Grand potential of free fermions on the Union Jack lattice at T = 1

The infinite Union Jack lattice has sites A and B in each cell (r₁,r₂). The bonds are A–A(1,0), A–A(0,1), A–B, A–B(−1,0), A–B(0,−1), A–B(−1,−1) and their translates, where a bare letter means cell 0. Spinless fermions hop with the one-particle matrix h, whose elements are −1 on every bond, at zero chemical potential. With Boltzmann's constant 1, bound W = −T ln 2 − Ω, where Ω is the grand potential per site.

Bounds are rounded outwards (lower ones down, upper ones up), and the gaps between them come from the printed numbers. The factor by which the site weights grow is rounded up to a multiple of 1/2.

Over h's eigenvalues ε, Ω = ⟨ε⟩/2 − T⟨ln 2cosh(ε/2T)⟩. So W is the mean of g(x) = ln cosh((1/2)√x) over the spectrum of x = h². As a sum of T ln(1 + x/ν²) over Matsubara frequencies ν, g has derivatives of alternating sign. The absolute entries of h map the site weights (3, 2) to (20, 12), at most 7 times as much, so x ≤ 49.

Summing the squares in a row of hᵏ gives the diagonal of h²ᵏ.
At A, h²: 8×1² = 8; h⁴: 8² + 4×3² + 8×2² + 12×1² = 144; h⁶: 4×21² + 16² + 4×15² + 4×8² + 8×6² + 8×5² + 4×4² + 4×3² + 12×1² = 3776; h⁸: 144² + 4×82² + 4×78² + 4×66² + 4×46² + 8×38² + 8×22² + 4×18² + 4×13² + 8×10² + 8×7² + 4×6² + 8×5² + 12×1² = 116800.
At B, h²: 4×1² = 4; h⁴: 4² + 8×2² + 12×1² = 60; h⁶: 4×15² + 8² + 12×6² + 4×4² + 4×3² + 4×2² + 16×1² = 1528; h⁸: 4×66² + 60² + 4×42² + 8×38² + 4×30² + 4×18² + 4×14² + 16×10² + 8×5² + 4×3² + 4×2² + 16×1² = 47180.

For k = 0, 1, …, the moments mₖ = ⟨xᵏ⟩ begin 1, 6, 102, 2652, 81990, 2744756, 96067356, 3460413816. The means of (49 − x)xᵏ begin 43, 192, 2346, 47958, 1272754, 38425688.

A Gauss, Radau or Lobatto rule replaces the spectrum by a few weighted nodes with the same moments up to order K, fixing none, one or both ends of x's range as nodes. The others are the roots of a polynomial that is orthogonal under the weight which vanishes at those ends. The rule integrates a Hermite interpolant of g, whose remainder has one sign, so rules with a node at 0 give lower bounds and the others upper bounds.
K = 1: Lobatto gives (43/49) g(0) + (6/49) g(49), so W ≥ 0.343.
   Gauss gives g(6), so W ≤ 0.615.
K = 2: Radau gives (11/17) g(0) + (6/17) g(17), so W ≥ 0.488.
   Radau gives 0.9655 g(192/43) + (66/1915) g(49) ≈ 0.461 + 0.097, so W ≤ 0.558.
K = 3: Lobatto gives 0.55687 g(0) + 0.427216 g(391/32) + 0.0159173 g(49) ≈ 0 + 0.463 + 0.045, so W ≥ 0.508.
   Gauss, from the roots of 11x² − 340x + 918, gives 0.87923 g(2.9891) + 0.1208 g(27.92) ≈ 0.2943 + 0.2360, so W ≤ 0.531.
K = 4: Radau, from the roots of 153x² − 6151x + 36941, gives 0.4234 g(0) + 0.5075 g(7.349) + 0.0691070 g(32.8535) ≈ 0 + 0.36878 + 0.15038, so W ≥ 0.5191.
   Radau, from the roots of 10669x² − 268627x + 617370, gives 0.837880 g(2.55816) + 0.154940 g(22.6201) + 0.00717976 g(49) ≈ 0.24346 + 0.26238 + 0.02016, so W ≤ 0.5260.
K = 5: Lobatto, from the roots of 61737x² − 2197655x + 11431852, gives 0.3828 g(0) + 0.52857 g(6.3261) + 0.08539 g(29.27) + 0.003203 g(49) ≈ 0 + 0.3394 + 0.1722 + 0.0090, so W ≥ 0.5206.
   Gauss, from the roots of 46923x³ − 2375126x² + 26434531x − 40784130, gives 0.7303 g(1.834) + 0.222028 g(13.3885) + 0.04769 g(35.39) ≈ 0.1560 + 0.2580 + 0.1089, so W ≤ 0.5229.

Gaps are relative to the last row's midpoint, W ≈ 0.522, and some odd K are skipped.
K | W ≥ | W ≤ | gap/W
6 | 0.52158 | 0.52238 | 0.15%
7 | 0.52172 | 0.52199 | 0.052%
8 | 0.521824 | 0.521922 | 0.019%
10 | 0.521852 | 0.521865 | 0.0025%
12 | 0.5218564 | 0.5218580 | 0.00031%
14 | 0.52185697 | 0.52185719 | 4.2×10⁻⁵%
These rules and 20 exact moments took 0.1 s. The high-temperature series begins 3/4 − 17/32 + 221/240 − 15487/7168 ≈ −1.021, with growing terms from the second on. At K = 8, knowing only x ≤ 98 gives W ≤ 0.521954, and having no ceiling W ≤ 0.521987, which multiply the gap by 1.3 and 1.7.

Now reverse the hopping's sign on the bond A–B and its translates.
At A, h²: 8×1² = 8; h⁴: 8² + 2×3² + 2×2² + 14×1² = 104; h⁶: 4×17² + 2×11² + 2×7² + 4×5² + 2×3² + 8×2² + 18×1² = 1664.
At B, h²: 4×1² = 4; h⁴: 4² + 2×2² + 12×1² = 36; h⁶: 2×11² + 2×7² + 4×4² + 2×3² + 8×2² + 18×1² = 472.
The moments become 1, 6, 70, 1068, 18502, 343556, …, first differing at m₂. With the same K for both models, it takes K = 3 to prove that this lowers Ω, by W ≥ 0.545 against the old bound, W ≤ 0.531.